The transverse-field Ising model on a 10-site fragment of the body-centred cubic lattice, at Γ = 2

With Pauli matrices on 10 sites, H = C − Γ Σ Xᵢ and C = Σ J ZᵢZⱼ over 14 bonds:
J = 1 on 1–3, 1–4, 2–3, 2–4, 3–5, 3–6, 4–5, 4–6, 4–7, 5–8, 6–8, 7–8, 8–9, 8–10
Bound the lowest energy E₀.

Bounds are rounded outwards (lower ones down, upper ones up), and the values g(b) are rounded down before they are summed. Errors come from the printed bounds.

C is least, −14, in 2 configurations, such as {3,4,8} down. So −14 − 10×2 = −34 ≤ E₀ ≤ −20, the energy with every X = 1. Give each site half of its bonds' energy, of size at most ½Σ|J|. Xᵢ anticommutes with that, so E₀ ≥ −2×√(2² + 0.5²) − 3×√(2² + 1²) − 2×√(2² + 1.5²) − √(2² + 2²) − 2×√(2² + 2.5²) ≥ −25.063.

No off-diagonal element is positive, so E₀ ≥ min Hψ/ψ over configurations, for any ψ > 0 (Barta). Take ψ = r^(C/2) with r = 0.801. If flipping site i raises C by 2bᵢ, then Hψ/ψ = Σ g(bᵢ) with g(b) = −b/2 − 2×0.801ᵇ, which is at least −3.16 at b = 5, −2.824 at 4, −2.528 at 3, −2.284 at 2, −2.102 at 1, −2 at 0, −1.997 at −1, −2.118 at −2, −2.392 at −3, −2.859 at −4, −3.566 at −5. The worst configuration at each value of C:
C | configurations | down spins of the worst | Hψ/ψ
−14 | 2 | {3,4,8} | 2g(5) + g(4) + 2g(3) + 3g(2) + 2g(1) ≥ −25.256
−12 | 4 | {1,2,5,6,7,9} | g(5) + g(4) + 3g(3) + 3g(2) + g(1) + g(−1) ≥ −24.519
−10 | 8 | {1,2,5,6,7} | g(5) + g(4) + 2g(3) + 3g(2) + g(1) + 2g(−1) ≥ −23.988
−8 | 20 | {3,4,5,8} | 3g(3) + 4g(2) + 2g(1) + g(−3) ≥ −23.316
−6 | 44 | {4,8} | 2g(5) + g(2) + 4g(1) + 2g(0) + g(−4) ≥ −23.871
−4 | 108 | {3,4} | g(5) + g(4) + 2g(2) + 2g(1) + g(0) + 2g(−1) + g(−5) ≥ −24.316
−2 | 202 | {1,2,4,5,6,7,9} | g(4) + g(3) + 3g(1) + 3g(0) + g(−1) + g(−5) ≥ −23.221
0 | 248 | {1,3,4} | g(3) + 2g(2) + 2g(1) + g(0) + 2g(−1) + g(−2) + g(−5) ≥ −22.978
2 | 202 | {1,2,4…8} | g(4) + 2g(1) + 2g(0) + 3g(−1) + g(−2) + g(−5) ≥ −22.703
4 | 108 | {8} | g(5) + 2g(1) + g(0) + 2g(−1) + 2g(−2) + g(−4) + g(−5) ≥ −24.019
6 | 44 | {3} | g(4) + 2g(0) + 4g(−1) + g(−2) + 2g(−5) ≥ −24.062
8 | 20 | {1…7} | g(1) + g(0) + 4g(−1) + 2g(−2) + g(−4) + g(−5) ≥ −22.751
10 | 8 | {1…8} | 2g(1) + g(−1) + 3g(−2) + 2g(−3) + g(−4) + g(−5) ≥ −23.764
12 | 4 | {9} | g(1) + g(−1) + 3g(−2) + 3g(−3) + g(−4) + g(−5) ≥ −24.054
14 | 2 | {} | 2g(−1) + 3g(−2) + 2g(−3) + g(−4) + 2g(−5) ≥ −25.123
So Barta's bound is E₀ ≥ −25.256.

The eigenvector certifies −22.43656 ≤ E₀ ≤ −22.43655. It has mean X ≈ 0.80, and weight ≈ 0.12 on the 2 minima of C. Optimized Barta and Rayleigh bounds, with sizes counted after symmetry, and errors from that upper end relative to the 2.43655 that it gains below −20:
  log ψ ∝ C (1 parameter): −25.229 (115%) and −22.233 (8.4%)
  a weight per bond (8 parameters): −25.093 (109%) and −22.245 (7.9%)
  + ZᵢZⱼ at distance 2 (19 parameters): −23.183 (31%) and −22.404 (1.3%)
  + all ZᵢZⱼ (24 parameters, 0.1 s): −22.939 (21%) and −22.417 (0.80%)
  + any function of each bᵢ (33 parameters, 0.1 s): −22.626 (7.8%) and −22.4309 (0.23%)
Minimizing ⟨H⟩ subject only to ⟨O†O⟩ ≥ 0 needs no enumeration. It gives −22.772 (14%; 79 moments) with O spanned by 1 and single Paulis, −22.772 (14%; 143 moments) with bond ZZ too and −22.465 (1.2%; 659 moments, 0.5 s) with all bond strings.

The two simple lower bounds at other fields, each retuned:
Γ | anticommutation ≥ | r | Barta ≥ | E₀ ≤
0.25 | −14.30 | 0.5 | −14.54 | −14.14
1 | −17.71 | 0.693 | −18.05 | −16.24
3 | −33.70 | 0.8545 | −33.78 | −31.34
10 | −101.22 | 0.9515 | −101.22 | −100.35